Ground-state bootstrap of two coupled Kerr oscillators

Bosonic modes a and b have, with no cut-off on the number of quanta,
  H = a†²a² − a†a + 0.5b†²b² + b†b + (a†b†a + a†ab).
Bound its lowest eigenvalue E₀ on both sides.

Bounds, including derived ones, are rounded outwards (lower ones down, upper ones up). Widths, growth factors and percentages come from the printed numbers.

H conserves a†a. Means are taken in a ground state, averaged over all phase rotations that fix H and complex conjugation, so they are real. The equations of motion are
  [a, H] = 2a†a² + b†a + ab − a
  [b, H] = b†b² + a†a + b
Stationarity, ⟨[O, H]⟩ = 0, gives
  O = b: ⟨b†b²⟩ + ⟨a†a⟩ + ⟨b⟩ = 0
  O = b²: 2⟨b†b³⟩ + 2⟨a†ab⟩ + 3⟨b²⟩ = 0
  O = a†ab: ⟨a†b†ab²⟩ + ⟨a†²a²⟩ + ⟨a†ab⟩ + ⟨a†a⟩ = 0
No operator lowers the ground energy, so ⟨O†[H, O]⟩ ≥ 0:
  O = a: −2⟨a†²a²⟩ − 2⟨a†ab⟩ + ⟨a†a⟩ ≥ 0
  O = a†: 2⟨a†²a²⟩ + 2⟨a†ab⟩ + 3⟨a†a⟩ + 2⟨b⟩ − 1 ≥ 0
  O = b: −⟨b†²b²⟩ − ⟨a†ab⟩ − ⟨b†b⟩ ≥ 0
  O = b†: ⟨b†²b²⟩ + ⟨a†ab⟩ + 3⟨b†b⟩ + 1 ≥ 0
  O = a†b: 2⟨a†²b†a²b⟩ − ⟨a†b†²ab²⟩ − ⟨a†²a²b⟩ + 2⟨a†b†ab²⟩ + 2⟨a†b†ab⟩ − ⟨b†²b²⟩ − 2⟨a†ab⟩ + 2⟨b†b²⟩ − 2⟨b†b⟩ ≥ 0

For a short certificate, H equals −2.63 + v†Gv, where the positive pivots of G's Gaussian elimination show that it is a sum of squares:
  v = (b², b†b, a†a, b, b†, 1), G = [0.2, 0, 0, 0.25, 0, 0.08; 0, 0.3, 0, −0.42, 0.17, −0.6; 0, 0, 1, 0.84, 0.16, −1; 0.25, −0.42, 0.84, 1.77, −0.08, 0.3; 0, 0.17, 0.16, −0.08, 0.13, −0.47; 0.08, −0.6, −1, 0.3, −0.47, 2.5], pivots ≈ 0.20, 0.30, 1.0, 0.16, 0.0047, 0.024
So E₀ ≥ −2.63. With squares only, the optimum has ⟨(a†a − 2)(a†a − 3)⟩ = −0.035, which no whole number of quanta allows. Imposing the sign of such products, near the mean numbers that diagonalization gives for the Kerr modes and their total, closes 31% of its distance from the best upper bound found below.

By themselves, squares O†O with O above degree 2 add nothing, since their leading terms can't cancel. They count in the rows that impose both ⟨O†O⟩ ≥ 0 and ⟨O†[H, O]⟩ ≥ 0, which do not use the products. The table has the least and greatest ⟨H⟩ that the constraints allow, for all O up to a degree, from exactly checked semidefinite duals. The width between them is relative to 1.74, the best upper bound's gain over the best coherent state, whose energy is about −0.845.

constraints | free moments | lower | upper | width | seconds
squares only | 13 | −2.59113 | none | — | 0.05
squares and such products | 13 | −2.59014 | none | — | 0.09
both, degree 2 | 18 | −2.59112 | −0.50 | 1.2 | 0.1
both, degree 3 | 31 | −2.5892 | −2.36 | 0.13 | 0.3
both, degree 4 | 47 | −2.58796486 | −2.58796485 | 5.7×10⁻⁹ | 1

A trial state with 30 oscillator states a mode gives E₀ ≤ −2.58796485. With constraints left out at degree 3, each bound's distance from the opposite end of the best interval, [−2.58796486, −2.58796485], grows by the factor in brackets:

restriction | lower | upper
O above degree 2 only annihilates | −2.5910 (×2.5) | −1.73 (×3.8)
O above degree 2 has at most one creation operator | −2.5893 (×1.1) | −1.93 (×2.9)
no O above degree 2 mixes modes | −2.5892 (×1.0) | −2.24 (×1.5)
⟨O†[H, O]⟩ ≥ 0 only to degree 2, stationarity kept | −2.5892 (×1.0) | −1.93 (×2.9)
⟨O†O⟩ only to degree 2 | −2.5910 (×2.5) | −2.30 (×1.3)

With ⟨H⟩ at most the trial state's energy, the constraints bound other means, beside uncertified values.

mean of | certified at degree 3 | an optimum with squares only
a†a | [1.999, 2.081] | 2.04
b†b | [1.095, 1.138] | 1.12
a†²a² | [1.99, 2.25] | 2.13
a†b†ab | [2.19, 2.37] | 2.28

The best coherent state, rounded to a = 1.1 and b = −0.8, gives E₀ ≤ −0.837. On the Fock states |2, 0⟩, |2, 1⟩, |2, 2⟩, |2, 3⟩, |2, 4⟩,
  H = [0, 2, 0, 0, 0; 2, 1, 2√2, 0, 0; 0, 2√2, 3, 2√3, 0; 0, 0, 2√3, 6, 4; 0, 0, 0, 4, 10],
and the vector (−0.77, 1, −0.72, 0.34, −0.11) gives E₀ ≤ −2.5807. The ratio ⟨a†²a²⟩/⟨a†a⟩² is in [0.45, 0.57], so the number distribution is narrower than Poisson's.